Ising model on the hcp lattice, with J₁, J₁′, J₄, W and h

The infinite hcp lattice consists of the integer points (x, y, z) with x − y ≡ 0 mod 3 for even z and x − y ≡ 1 mod 3 for odd z, with metric R² = x² + xy + y² + 2z². Each site has a spin σ = ±1, and H = Σ J σᵢσⱼ + Σ W σᵢσⱼσₖ − Σ h σᵢ, counting each pair once, with couplings labelled by symmetry class. W acts on every image of the equilateral triangle (0,0,0), (1,1,0), (1,0,1) (6 per site).

class | R² | example | pairs per site
1 | 3 | (0,0,0) to (1,1,0), Δz = 0 | 3
1′ | 3 | (0,0,0) to (1,0,1), Δz = ±1 | 3
4 | 9 | (0,0,0) to (2,1,1), Δz = ±1 | 6

Bound the ground-state energy per site, E₀, for (J₁, J₁′, J₄, W, h) = (5, 5, −1, −1, 18), (20, 10, −2, 1, 181), (10, −7, 4, −2, 1), (3, −2, 1, −1, 6) and (5, 5, 1, 3, 18).

With spatial averages M = ⟨σ⟩, C = ⟨σᵢσⱼ⟩ and T = ⟨σᵢσⱼσₖ⟩, the energy per site is E = 3J₁C₁ + 3J₁′C₁′ + 6J₄C₄ + 6WT − hM. An inequality that holds in every state of a small cluster can be averaged over all the cluster's symmetry images. That makes it a linear constraint on these moments in any configuration, periodic or not. Below, a, b, c, … are the values on a cluster's sites, in order, and brackets give the classes of their pairs. Each step adds a constraint that the last optimum violates, and minimizes E again. The steps were picked from a wider search, with the final certificate known.

For (5, 5, −1, −1, 18), E = −18M + 15C₁ + 15C₁′ − 6C₄ − 6T. Term by term, E ≥ −60 at the moments (M, C₁, C₁′, C₄, T) = (1, −1, −1, 1, 1).
On the pair a (0,0,0), b (1,0,1) [in class 1′], L₁ = ⟨(1−a)(1−b)⟩ = 1 − 2M + C₁′ ≥ 0. It was −2 at the last optimum; now linear programming gives E ≥ −42 at (0, −1, −1, 1, 1).
On the equilateral triangle a (0,0,0), b (1,1,0), c (−1,2,0) [all pairs in class 1], ⟨(a+b+c)²⟩ = 3 + 6C₁ ≥ 1, as the sum is odd, so L₂ = 1 + 3C₁ ≥ 0. It was −2; now E ≥ −32 at (0, −1/3, −1, 1, 1).
On (0,0,0), (−1,2,0), (2,1,1) [ab in class 1; ac, bc in 4], (a+b−c)² ≥ 1 gives L₃ = 1 + C₁ − 2C₄ ≥ 0. It was −4/3; now E ≥ −28 at (0, −1/3, −1, 1/3, 1).
On (0,0,0), (1,1,0), (1,0,1) [ab in 1; ac, bc in 1′], (a+b+c)² ≥ 1 gives L₄ = 1 + C₁ + 2C₁′ ≥ 0. It was −4/3; now E ≥ −24 at (1/3, −1/3, −1/3, 1/3, 1).
On (0,0,0), (1,1,0), (1,0,1) [ab in 1; ac, bc in 1′; abc in T], L₅ = ⟨(1−a)(1−b)(1−c)⟩ = 1 − 3M + C₁ + 2C₁′ − T ≥ 0. It was −2; now E ≥ −12 at (1/3, −1/3, −1/3, 1/3, −1).
The certificate is E + 12 = (3/2)L₂ + 3L₃ + (3/2)L₄ + 6L₅, in which no term is negative. From above, a search of periodic cells suggests σ = −1 only where y + 2z ≡ 0, 1 mod 4 (8-site cell). Per cell 16 of 24, 16 of 24 and 16 of 48 pairs are antiparallel, and the moments are (0, −1/3, −1/3, 1/3, 0), so E₀ = −12.
Relative to the ordering energy (a uniformly random configuration’s energy minus this one’s), 12, the gap went 400%, 250%, 167%, 133%, 100%, 0, and dropping one constraint reopens it to 25% (L₂), 33% (L₃), 17% (L₄) or 100% (L₅). The simpler choice of σ = −1 only where x − y ≡ 0, 4 mod 9 (6-site cell) has moments (1/3, 1/9, −1/3, 5/9, −5/9), so the certificate's nonzero terms are L₂ = 4/3 and L₄ = 4/9, and it lies (3/2)·(4/3) + (3/2)·(4/9) = 8/3 above the lower bound.

For (20, 10, −2, 1, 181), E = −181M + 60C₁ + 30C₁′ − 12C₄ + 6T. With L₁ to L₅, E ≥ −181 at (1, −1/3, 1, 1/3, −1).
On (0,0,0), (1,1,0) [in class 1], L₆ = ⟨(1−a)(1−b)⟩ = 1 − 2M + C₁ ≥ 0. It was −4/3; now E ≥ −109 at (1, 1, 1, 1, −1).
On (0,0,0), (1,1,0), (1,0,1) [ab in class 1; abc in T], ⟨(1−a)(1+b)(1−c) + (1+a)(1−b)(1−c)⟩ = 2 − 2M − 2C₁ + 2T, so L₇ = 1 − M − C₁ + T ≥ 0. It was −2; now E ≥ −301/3 at (1/3, −1/3, −1/3, 1/3, −1).
On the regular tetrahedron a (2,−1,0), b (0,0,0), c (1,1,0), d (1,0,1) [ab, ac, bc in 1; ad, bd, cd in 1′], ⟨(a+b+c+d−1)²⟩ = 5 − 8M + 6C₁ + 6C₁′ ≥ 1, so L₈ = 2 − 4M + 3C₁ + 3C₁′ ≥ 0. It was −4/3; now E ≥ −199/2 at (1/2, 0, 0, 1/2, −1/2).
On a (0,0,0), b (1,1,0), c (−1,2,0), d (0,3,0), e (1,0,1), f (−1,1,1), g (0,2,1), add these lines, whose means follow the arrows:
  −(b + c) − 4g − 5a → −11M
  3ef + 2(bd + cd) + ab + ac → 9C₁
  −(be + cf) → −2C₁′
  −6(de + df) → −12C₄
  4ag − 2(bf + ce) → 0, in a further class 2, with R² = 6
  4(bcg + bdg + cdg) + 3(abe + acf) + aef − 2(beg + cfg) → 15T
Over 2⁷ states the least sum is −17, so L₉ = 17 − 11M + 9C₁ − 2C₁′ − 12C₄ + 15T ≥ 0. It was −2; now E ≥ −893/9 at (5/9, 1/9, 1/9, 5/9, −1/3).
On a (0,0,0), b (1,1,0), c (−1,2,0), d (0,3,0), e (1,0,1), f (−1,1,1), g (2,1,1), k (0,2,1), add:
  −2(b + k) − 3(a + f) − 5(c + e) → −20M
  5(cd + eg) + 4(ac + ef) + ab + bc + bd + ek + fk + gk → 24C₁
  −(be + ck) − 2(bg + bk + dk) − 3(ae + cf) → −14C₁′
  −6(ag + cg + de + df) → −24C₄
  2(ak + bf + ce) − 6dg → 0, in class 2
  4(acf + aef) + abe + bck + bdk + beg + bek + bgk + cdk + cfk → 16T
Over 2⁸ states the least sum is −26, so L₁₀ = 13 − 10M + 12C₁ − 7C₁′ − 12C₄ + 8T ≥ 0. It was −4/3; now E ≥ −296/3 at (2/3, 1/3, 1/3, 2/3, 0).
The certificate is E + 296/3 = (395/12)L₁ + (7/2)L₃ + (325/6)L₆ + (8/3)L₇ + (5/12)L₁₀. Take σ = −1 only where 4x − y ≡ 0, 7 mod 18 (12-site cell). Per cell 12 of 36, 12 of 36 and 12 of 72 pairs are antiparallel, which matches the optimum, so E₀ = −296/3.
Relative to the ordering energy, 296/3, the gap went 83%, 10%, 1.7%, 0.84%, 0.56%, 0, and dropping one constraint reopens it to 1.2% (L₃), 65% (L₆), 1.4% (L₇) or 0.56% (L₁₀). Dropping just L₁ costs nothing. The simpler choice of σ = −1 only where y + 2z ≡ 0 mod 4 (8-site cell) has moments (1/2, 0, 0, 1/3, −1/2), so the certificate's nonzero term is L₃ = 1/3, and it lies (7/2)·(1/3) = 7/6 above the lower bound.

For (10, −7, 4, −2, 1), E = −M + 30C₁ − 21C₁′ + 24C₄ − 12T. With L₁ to L₁₀, E ≥ −202/3 at (1/3, −1/3, 1, −1, 1).
On the sites of L₃, (a+b+c)² ≥ 1 gives L₁₁ = 1 + C₁ + 2C₄ ≥ 0. It was −4/3; now E ≥ −154/3 at (1/3, −1/3, 1, −1/3, 1).
On the sites of L₄, (a+b−c)² ≥ 1 gives L₁₂ = 1 + C₁ − 2C₁′ ≥ 0. It was −4/3; now E ≥ −334/9 at (1/9, −1/3, 1/3, −1/3, 1).
On the sites of L₅, L₁₃ = ⟨(1+a)(1+b)(1−c)⟩ = 1 + M + C₁ − 2C₁′ − T ≥ 0. It was −8/9; now E ≥ −88/3 at (1/3, −1/3, 1/3, −1/3, 1/3).
On the regular tetrahedron a (2,−1,0), b (0,0,0), c (1,1,0), d (1,0,1) [ab, ac, bc in class 1; abd, acd, bcd in T], ⟨(1−a)(1−b)(1−c)(1−d) + (1+a)(1+b)(1+c)(1−d)⟩ = 2 − 2M + 6C₁ − 6T, so L₁₄ = 1 − M + 3C₁ − 3T ≥ 0. It was −4/3; now E ≥ −28 at (1, 1, 1, −1, 1).
On the parallelogram a (2,2,0), b (0,3,0), c (1,0,1), d (−1,1,1) [ab, cd in 1; ac, bc, bd in 4; ad in a further class 7, with R² = 15], ⟨(a+b+c+d−1)²⟩ = 5 − 8M + 4C₁ + 6C₄ + 2C₇ ≥ 1, so 2 − 4M + 2C₁ + 3C₄ + C₇ ≥ 0. On a (1,−2,0), b (3,0,0), c (−1,2,0), d (0,−1,1), e (2,1,1) [ad, be in 1′; cd, ce in 4; ab, ac, bc, de in a further class 6, with R² = 12; ae, bd in 7], ⟨(c+d+e−a−b)²⟩ = 5 − 4C₁′ + 4C₄ − 4C₇ ≥ 1, so 1 − C₁′ + C₄ − C₇ ≥ 0. Adding these two cancels C₇ and leaves L₁₅ = 3 − 4M + 2C₁ − C₁′ + 4C₄ ≥ 0. It was −4; now E ≥ −178/7 at (1/7, −1/7, 3/7, −3/7, 1/7).
The certificate is E + 178/7 = (75/7)L₁₁ + 6L₁₂ + (117/28)L₁₃ + (73/28)L₁₄ + (9/14)L₁₅. Take σ = −1 only where 2x − 4y + 7z ≡ 0, 1, 2, 3, 6, 11 mod 14 (14-site cell). Per cell 24 of 42, 12 of 42 and 60 of 84 pairs are antiparallel, which matches the optimum, so E₀ = −178/7.
Relative to the ordering energy, 178/7, the gap went 165%, 102%, 46%, 15%, 10%, 0, and dropping one constraint reopens it to 43% (L₁₁), 4.5% (L₁₂), 22% (L₁₃), 10% (L₁₄) or 10% (L₁₅). As T = 1/7 + (3/7)L₁₁ + L₁₂ − (25/28)L₁₃ − (1/28)L₁₄ − (3/14)L₁₅, any configuration within ε of E₀ has 1/7 − (1/3)ε ≤ T ≤ 1/7 + (1/6)ε.

For (3, −2, 1, −1, 6), E = −6M + 9C₁ − 6C₁′ + 6C₄ − 6T. With L₁ to L₁₅, E ≥ −9 at (1, 1, 1, 0, 1).
On (0,0,0), (2,1,1) [in class 4], L₁₆ = ⟨(1−a)(1−b)⟩ = 1 − 2M + C₄ ≥ 0. It was −1; now E ≥ −25/3 at (1/3, 1/9, 5/9, −1/3, 1/3).
The certificate is E + 25/3 = (1/3)L₁₂ + 2L₁₃ + (4/3)L₁₄ + (4/3)L₁₅ + (2/3)L₁₆. Take σ = −1 only at (2,−1,0), (0,0,0), (4,1,0), (0,−1,1), (1,0,1), (5,1,1), with periods (0,0,2), (3,3,0), (−3,6,0) (18-site cell). Per cell 24 of 54, 12 of 54 and 72 of 108 pairs are antiparallel, which matches the optimum, so E₀ = −25/3.
Relative to the ordering energy, 25/3, the gap went 8.0%, 0, and dropping one constraint reopens it to 1.5% (L₁₂), 22% (L₁₃), 22% (L₁₄), 8.0% (L₁₅) or 8.0% (L₁₆). For general couplings the multipliers are (5J₁ − 2J₁′ − 12J₄ + 12W + h)/3 on L₁₂, (12J₄ − 8J₁ − 4J₁′ − 18W − h)/4 on L₁₃, (8J₁ + 4J₁′ − 12J₄ − 6W + h)/12 on L₁₄, (4J₁ + 2J₁′ + 12J₄ + 6W − h)/6 on L₁₅ and (2h − 8J₁ − 4J₁′ − 6J₄ − 12W)/3 on L₁₆. Varying h alone, the proof holds for 5 ≤ h ≤ 14. Below 5 the structure is beaten by σ = −1 only where 2x − 4y + 7z ≡ 0, 1, 2, 3, 6, 11 mod 14 (14-site cell), with moments (1/7, −1/7, 3/7, −3/7, 1/7). Above 14 it is beaten by σ = +1 everywhere, with moments (1, 1, 1, 1, 1).

For (5, 5, 1, 3, 18), E = −18M + 15C₁ + 15C₁′ + 6C₄ + 18T. With L₁ to L₁₆, E ≥ −336/11 at (1/11, −1/11, −5/11, −5/11, −1).
On the sites of L₁₄, ⟨(1−a)(1−b)(1−c)(1+d) + (1+a)(1+b)(1+c)(1+d)⟩ = 2 + 2M + 6C₁ + 6T, so L₁₇ = 1 + M + 3C₁ + 3T ≥ 0. It was −24/11; now E ≥ −24 at (1/5, 1/5, −3/5, −3/5, −3/5).
On the rhombus a (0,0,0), b (1,1,0), c (0,−1,1), d (1,0,1), add:
  bc → C₄
  abd + acd → 2T
Over 2⁴ states the least sum is −1, so L₁₈ = 1 + C₄ + 2T ≥ 0. It was −4/5; now E ≥ −96/5 at (1/5, 1/5, −3/5, 1/5, −3/5).
On a cluster of 10 sites, optimized weights (not listed), checked on all 2¹⁰ states, give L₁₉ = 6 + 4M + C₁ + 5C₁′ + 8T ≥ 0. It was −4/5; now E ≥ −19 at (1/4, 1/6, −1/2, 1/6, −7/12).
The certificate is E + 19 = (3/2)L₇ + (55/12)L₈ + (5/6)L₁₇ + 6L₁₈ + (1/4)L₁₉. Take σ = −1 only where 2x − 5y ≡ 0, 3, 11, 14, 15, 23 mod 24 (16-site cell). Per cell 20 of 48, 36 of 48 and 40 of 96 pairs are antiparallel, which matches the optimum, so E₀ = −19.
Relative to the ordering energy, 19, the gap went 61%, 26%, 1.1%, 0, and dropping one constraint reopens it to 3.4% (L₁₇), 21% (L₁₈) or 1.1% (L₁₉). Dropping just L₇ or L₈ costs nothing. For general couplings the multipliers are (18W + 3h − 6J₁ − 6J₁′ − 36J₄)/8 on L₇, (10J₁ + 18J₁′ + 20J₄ − 10W + 5h)/48 on L₈, (14J₁ − 18J₁′ − 44J₄ + 22W + h)/24 on L₁₇, 6J₄ on L₁₈ and (6J₁′ + 2W − 2J₁ − 4J₄ − h)/16 on L₁₉. Varying W alone, the proof holds for 7/3 ≤ W ≤ 25. Above 25 the structure is beaten by σ = −1 everywhere, with moments (−1, 1, 1, 1, −1).

The searches whose results were kept took 2 s.